Pairing of 38 active neutrons in the orbits above ²⁰⁸Pb: quasi-spin bounds

Above a frozen core, the model keeps four levels (g9/2, i11/2, j15/2, d5/2) at ε = 0, 0.8, 1.4, 1.6 MeV, with room for Ω = 5, 6, 8, 3 time-reversed pairs. All 38 neutrons are paired (seniority 0). With p_j pairs in level j, and S₊ = Σ S_j₊ creating a pair in any state,
H = 1.6 p₂ + 2.8 p₃ + 3.2 p₄ − G S₊S₋, G = 0.2 MeV.
Bound the lowest energy E in this sector.

Bounds are rounded outwards (lower ones down, upper ones up), and the terms that go into them to the safe side. Gaps come from the printed numbers, unless stated otherwise.

The levels are quasi-spins 5/2, 3, 4, 3/2, with S_j₊S_j₋ = p_j(Ω_j − p_j + 1). The Fermi sea p = (5, 6, 8, 0) gives E ≤ 32 − 0.2·(5·1 + 6·1 + 8·1) = 28.2. The total quasi-spin is ≤ 11, so its Casimir gives S₊S₋ ≤ 19·4 = 76 and E ≥ 32 − 0.2·76 = 16.8. The state φ that attains 76 fills each level to 19/22, and has energy (19/22)·41.6 − 15.2 ≤ 20.73.

Cauchy–Schwarz. Here the hole ordering S₊S₋ = S₋S₊ + 16 does better. With weights w = 0.164, 0.266, 0.363, 0.207 of sum 1, S₋S₊ ≤ Σ S_j₋S_j₊/w_j, so H ≥ Σ f_j(p_j) − 3.2 with convex f_j:
f₁ = −(0.2/0.164)(p + 1)(5 − p), increments −3.66, −1.22, 1.22, 3.66, 6.10
f₂ = 1.6 p − (0.2/0.266)(p + 1)(6 − p), increments −1.41, 0.10, 1.60, 3.10, 4.61, 6.11
f₃ = 2.8 p − (0.2/0.363)(p + 1)(8 − p), increments −0.51, 0.60, 1.70, 2.80, 3.90, 5.00, 6.11, 7.21
f₄ = 3.2 p − (0.2/0.207)(p + 1)(3 − p), increments 2.23, 4.17, 6.10
The 19 smallest increments end at 6.10 (next: 6.11) and give p = (5, 5, 6, 3), so E ≥ 0 + 3.488 + 9.086 + 9.6 − 3.2 ≥ 18.97.

Schur complement. The state φ draws 19 of 22 places without replacement, so its energy variance is (19·3/21)·[108.8/22 − (41.6/22)²] ≤ 3.719. Orthogonal to φ the quasi-spin is ≤ 10, so S₊S₋ ≤ 18·3 and H ≥ 32 − 0.2·54 = 21.2. With φ's energy rounded down, the lower root of (20.727 − E)(21.2 − E) = 3.719 gives E ≥ 19.02.

Two-level pieces. Write H as a sum of three pieces, each with one step of the spectrum and a share of G, so that E is at least the sum of their minima. With q pairs above level k, a piece is tridiagonal in q, for two quasi-spins that Perron–Frobenius makes maximal.
k | piece | quasi-spins | q | lowest ≥
1 | 1.6 q − 0.072 S₊S₋ | 5/2, 17/2 | 14 to 17 | 17.521
2 | 1.2 q − 0.096 S₊S₋ | 11/2, 11/2 | 8 to 11 | 3.663
3 | 0.4 q − 0.032 S₊S₋ | 19/2, 3/2 | 0 to 3 | −1.497
Piece 1 has diagonal (18.008, 20.184, 22.648, 25.4) and off-diagonal −0.072·(15, 16, √153). Shifted by −17.521, its pivots are 0.487, 0.268, 0.174, 3.3 > 0.
Piece 2 has diagonal (5.472, 6.288, 7.488, 9.072) and off-diagonal −0.096·(√297, 20, √297). Shifted by −3.663, its pivots are 1.81, 1.11, 0.510, 0.039 > 0.
Piece 3 has diagonal (−0.608, −0.848, −0.96, −0.944) and off-diagonal −0.032·(√57, 12, √153). Shifted by 1.497, its pivots are 0.889, 0.583, 0.284, 0.0018 > 0.
Summing all three, E ≥ 19.687.

Barta. No off-diagonal element of H is positive, so E is at least the least local energy Hψ/ψ of any ψ > 0. With the amplitude Π x_j^p_j on each placement of the 19 pairs, Hψ/ψ = Σ 2ε_j p_j − G[19 + (Σ p_j/x_j)(Σ (Ω_j − p_j) x_j)]. For x = 1, 0.756, 0.573, 0.512, the five lowest of the 20 fillings p and the highest are
(5, 6, 8, 0): 32 − 0.2·(19 + 26.8982·1.536) ≥ 19.936
(5, 6, 5, 3): 33.2 − 0.2·(19 + 27.5219·1.719) ≥ 19.937
(5, 3, 8, 3): 36.8 − 0.2·(19 + 28.7893·2.268) ≥ 19.941
(5, 6, 7, 1): 32.4 − 0.2·(19 + 27.1061·1.597) ≥ 19.942
(5, 6, 6, 2): 32.8 − 0.2·(19 + 27.314·1.658) ≥ 19.942
(3, 6, 8, 2): 38.4 − 0.2·(19 + 28.8044·2.512) ≥ 20.128
So E ≥ 19.936.

The projected BCS state (S₁₊ + 0.75 S₂₊ + 0.56 S₃₊ + 0.51 S₄₊)¹⁹|0⟩/19! has a squared norm of about 0.00108, the t¹⁹ coefficient of (1 + t)⁵ (1 + 0.5625 t)⁶ (1 + 0.3136 t)⁸ (1 + 0.2601 t)³. It has ⟨p⟩ ≈ 4.69, 5.37, 6.57, 2.37 and, from unrounded values, Σ 2ε_j⟨p_j⟩ ≤ 34.5649 and ⟨S₊S₋⟩ ≥ 72.85533, so E ≤ 34.5649 − 0.2·72.85533 ≤ 19.9939. Barta's least and greatest local energies Hψ/ψ for a converged ψ > 0 (20 components, 10 ms) give 19.9933 ≤ E ≤ 19.9934, with ⟨p⟩ ≈ 4.69, 5.36, 6.58, 2.36. That upper bound is a gain of 8.2066 MeV on the sea, of which this projected state misses 0.0061%.

The column G = 0.2 gives the gap from each lower bound above to 19.9934, as a share of that gain. The other two use their own gains, and retuned, unrounded bounds.
method | G = 0.05 | G = 0.2 | G = 0.8 | time
Casimir | 230% | 39% | 8.9% | <1 ms
Cauchy–Schwarz | 19% | 12% | 11% | 30 ms
Schur | 216% | 12% | 0.15% | <1 ms
two-level pieces | 44% | 3.7% | 0.22% | 20 ms
Barta | 9.1% | 0.70% | 0.047% | 20 ms